A one-dimensional atom ABC with contact forces

The real line holds one particle A of mass 4 and charge −1, one particle B of mass 5 and charge 1 and a fixed centre C of charge −1. H = Σpᵢ²/2mᵢ + Σgᵢⱼδ(xᵢ − xⱼ) over three pairs (ħ = 1), with the charges' products g(AB) = −1, g(AC) = 1 and g(BC) = −1. Is ABC stable, and where is the bottom E of its spectrum?

Decimal bounds, including those on the margin of stability, are rounded outwards (lower ones down, upper ones up). Percentages come from the printed bounds.

A pair of reduced mass μ has the cusp exp(−κ|x|), with κ = −μg: κ(AB) = 1 × 20/9 = 20/9, κ(AC) = −1 × 4 = −4 and κ(BC) = 1 × 5 = 5. So AB is bound at −½ × 20/9 × 1 = −10/9 and BC is bound at −½ × 5 × 1 = −5/2.

Share each particle's kinetic energy equally among its attractive pairs (one for A, two for B), which then have reduced masses μ(AB) = 20/7 and μ(BC) = 10. Dropping the AC repulsion leaves E ≥ −Σμg²/2 = −45/7 ≥ −6.4286.

Barta: E is at least the least Hψ/ψ of any positive ψ. The product ψ of the three cusps cancels every δ, and decays in each gap at the rate a = Σκ of the pairs spanning it. With vᵢ = −∂ᵢ ln ψ/mᵢ, the three orderings up to reflection have
ordering | a | v | Hψ/ψ = −Σ½mv²
ABC | −16/9, 1 | 4/9, −5/9, 0 | −32/81 − 125/162 = −7/6
ACB | −16/9, 65/9 | 4/9, 0, 13/9 | −32/81 − 845/162 = −101/18
BAC | 65/9, 1 | −13/9, 14/9, 0 | −845/162 − 392/81 = −181/18
The least value, in BAC, proves E ≥ −181/18 ≥ −10.0556. The rate between A and BC is −16/9, so ψ is not normalizable and is no trial state.

The v need not be a gradient. Squaring ∂ᵢ + mᵢvᵢ proves E ≥ −max Σ½mv² whenever the separation speeds of two neighbours, before and after their exchange, add up to at least −2g: 2 for AB, −2 for AC and 2 for BC. The centre C keeps v = 0. The optimum rounds to this, with v reversed and negated in mirror images.
ordering | v | Σ½mv²
ABC | −1, −0.8, 0 | 3.6
ACB | 0, 0, 1.2 | 3.6
BAC | −0.8, 1, 0 | 3.6
In ACB, for instance, AC has 0 − 1 = −1 with CAB and CB has 1.2 + 0.8 = 2 with ABC. Hence E ≥ −3.6.

For an upper bound, let the rate in a gap depend freely on the two groups that it separates: a = 0.31 for A–BC, 5.5 for B–AC and 4.8 for C–AB.
ordering | probability | v | Σ½mv² | contacts Σga
ABC | 0.5184 | −0.0775, −0.898, 0 | 2.028 | −0.31 − 4.8 = −5.11
ACB | 0.4524 | −0.0775, 0, 1.1 | 3.037 | 0.31 − 5.5 = −5.19
BAC | 0.0292 | −1.1, 0.175, 0 | 3.086 | −5.5 + 4.8 = −0.7
The unrounded entries give E ≤ −2.5019, and sums of 3, 8 and 24 such functions give −2.5793, −2.6711 and −2.6826 (0.69 s).

Against E ≤ −2.6826, relative gaps are 140% for shared kinetic energy, 275% for Barta and 34% for the unrounded v, whose bound is −3.6 (6 ms). Dropping the AC repulsion lowers that to −4.075. Uncertified, the optimum's multipliers (and the trial state) give probability 0.300 (0.472) to ABC, 0.400 (0.432) to ACB and 0.300 (0.096) to BAC, while ⟨δ⟩ is 2.40 (1.12) for AB, under 0.01 (0.49) for AC and 4.80 (4.74) for BC.

Thresholds are −5/2 for A + BC, −10/9 for C + AB and 0 for B + AC. So ABC is stable, by at least 0.1826 and at most 1.1000, against A + BC.